Two protons and three neutrons in the 0g9/2 shell with J = 0 and J = 2 pairing: bounds on the lowest I = 17/2, T = 1/2 level

Two protons and three neutrons occupy one j = 9/2 orbit, a finite basis of 20 states, as in the simplest model of ⁸⁵Mo on a ⁸⁰Zr core. In MeV,
H = −n₀ − 0.5 n₂,
where n_J counts the pairs of angular momentum J = 0, …, 9 (isospin 1 for even J, 0 for odd). Bound E, the lowest of the 18 levels with total spin I = 17/2 and isospin T = 1/2.

Bounds are rounded outwards (lower ones down, upper ones up). Gaps and percentages come from the printed numbers.

⟨H⟩ depends only on the mean n_J ≥ 0, so minimizing it under any conditions that every state obeys bounds E from below. There are 5·4/2 = 10 pairs, so E ≥ 10·(−1) = −10. Written as a sum over pairs, T² fixes Y = n₀ + n₂ + n₄ + n₆ + n₈ at T(T + 1)/2 + 3·5·3/8 = 6. Likewise I² fixes X = 2 n₁ + 6 n₂ + 12 n₃ + 20 n₄ + 30 n₅ + 42 n₆ + 56 n₇ + 72 n₈ + 90 n₉ at I(I + 1) + 5·3·j(j + 1) = 323/4 + 1485/4 = 452. These sum rules give −4.73, at n₀ = 85/18, n₈ = 23/18 and n₉ = 4.

The square of the rank-k multipole operator (k = 2, …, 9) can't be negative. Recoupled into pairs, it is G_k = 5 + 2 Σ R_k(J) n_J ≥ 0, with R_k(J) = −10(−1)^J{9/2 9/2 J; 9/2 9/2 k} (a 6j symbol). The isovector one (k ≥ 1) is G′_k = 15 + 2 (Σ_(J even) − 3 Σ_(J odd)) R_k(J) n_J ≥ 0. The SO(5) quasi-spin Casimir gives n₀ = [(5 − v)(21 − v)/4 + t(t + 1) − 3/4]/10 at seniority v and reduced isospin t. State counting allows (v, t) = (3, 3/2), (3, 1/2) and (5, 1/2), with n₀ = 6/5, 9/10 and 0, so n₀ ≤ 6/5.

Of these 18 inequalities the minimum violates seven. Each step imposes the violated one that raises the bound most. Only the closest runners-up are named, and bounds come from the unrounded minima.
1. Imposing n₀ ≤ 6/5 gives E ≥ −3.13, at n₀ = 6/5, n₂ ≈ 3.84, n₈ ≈ 0.958 and n₉ = 4. In its place, G₉ (which was −4.4) would give −3.40, G′₁ (which was −13) would give −3.62 and G₅ (which was −4.7) would give −3.92.
2. G′₁ = 15 − (198 n₀ − 570 n₁ + 174 n₂ − 450 n₃ + 118 n₄ − 234 n₅ + 30 n₆ + 78 n₇ − 90 n₈ + 486 n₉)/99 is −12.9 there. Imposing G′₁ ≥ 0 gives E ≥ −2.52, at n₀ = 6/5, n₁ ≈ 0.908, n₂ ≈ 2.63, n₈ ≈ 2.17 and n₉ ≈ 3.09. In its place, G₉ (which was −1.6) would give −2.78.
3. G₃ = 5 − (6006 n₀ + 4550 n₁ + 2093 n₂ − 555 n₃ − 2429 n₄ − 2709 n₅ − 1120 n₆ + 1568 n₇ + 2940 n₈ − 1764 n₉)/3003 is −0.92 there. Imposing G₃ ≥ 0 gains nothing, but moves the minimum to n₀ = 6/5, n₁ ≈ 0.352, n₂ ≈ 2.63, n₃ ≈ 0.628, n₈ ≈ 2.17 and n₉ ≈ 3.02.
Now all 18 hold. The linear program's multipliers give a certificate, in which no term after the first is negative in this sector. Using Σ n_J = 10,
H = −161/64 + (13/33) n₄ + (5/22) n₆ + (5/11) (6/5 − n₀) + (3/64) G′₁ − (15/88) (Y − 6) + (1/176) (X − 452) ≥ −161/64.
Leaving out one group at a time, the linear program falls to −2.84 without seniority and to −2.78 without the G′_k, and can spare the even-rank G_k or the odd-rank G_k.

Trial states in this sector bound E from above. One of greatest G₂, with n_J ≈ 0.46, 0.40, 1.52, 0.49, 1.34, 0.38, 1.02, 0.27, 1.66, 2.45, gives E ≤ −1.22. The best I = 17/2, T = 1/2 vector in 136 determinants (30 ms), with n_J ≈ 0.85, 0.40, 1.06, 0.46, 1.05, 0.46, 1.09, 0.67, 1.95, 2.01, gives E ≤ −1.38. The best vector's excess of 1.14 MeV over −2.52 comes from the certificate's terms (multiplier times value in the unrounded state), led by (13/33)·1.05 for n₄ (36%), (3/64)·6.72 for G′₁ (28%), (5/22)·1.09 for n₆ (22%) and (5/11)·0.348 for (6/5 − n₀) (14%).

For O of the form a†a†a† (T1) or a†a†a (T2), the three-body terms of O†O + OO† ≥ 0 cancel, which leaves 49 matrix conditions on the n_J, of size ≤ 10. Step 3 violates ten, above all T2 at rank 3/2 and isospin 1/2. That one implies −69 n₀ − 44 n₁ − 19 n₂ + 30 n₃ + 89 n₄ + 80 n₅ + 49 n₆ − 5 n₇ − 37 n₈ + 53 n₉ ≥ 0, where step 3 has −50, and this cut alone gains nothing. With all 49, a minimum (uncertified) has n_J ≈ 1.20, 0.36, 2.07, 0.47, 0.00, 0.38, 0.76, 0.10, 1.98, 2.69.
conditions | E ≥ | gap | time
sum rules | −4.73 | 368% | <1 ms
linear program | −2.52 | 125% | 3 ms
+ T1 | −2.52 | 125% | 40 ms
+ T2 | −2.24 | 95% | 0.1 s
Gaps to the upper bound are shares of the 0.91 MeV of binding below −0.47, the mean energy of all T = 1/2 states. So −2.24 ≤ E ≤ −1.38 MeV, with the lower bound from the T2 row, whose own certificate isn't printed.

Adding ⟨H⟩ ≤ −1.38 and extremizing each n_J encloses its mean in the true lowest state.
J | linear program | + T1, T2
0 | 0.00 to 1.20 | 0.00 to 1.20
1 | 0.00 to 1.65 | 0.00 to 1.32
2 | 0.36 to 3.95 | 0.36 to 3.52
3 | 0.00 to 2.74 | 0.00 to 2.18
4 | 0.00 to 2.89 | 0.00 to 2.71
5 | 0.00 to 3.20 | 0.00 to 2.23
6 | 0.00 to 4.44 | 0.00 to 4.44
7 | 0.00 to 4.00 | 0.00 to 2.91
8 | 0.00 to 4.44 | 0.00 to 3.51
9 | 0.00 to 3.10 | 0.16 to 2.83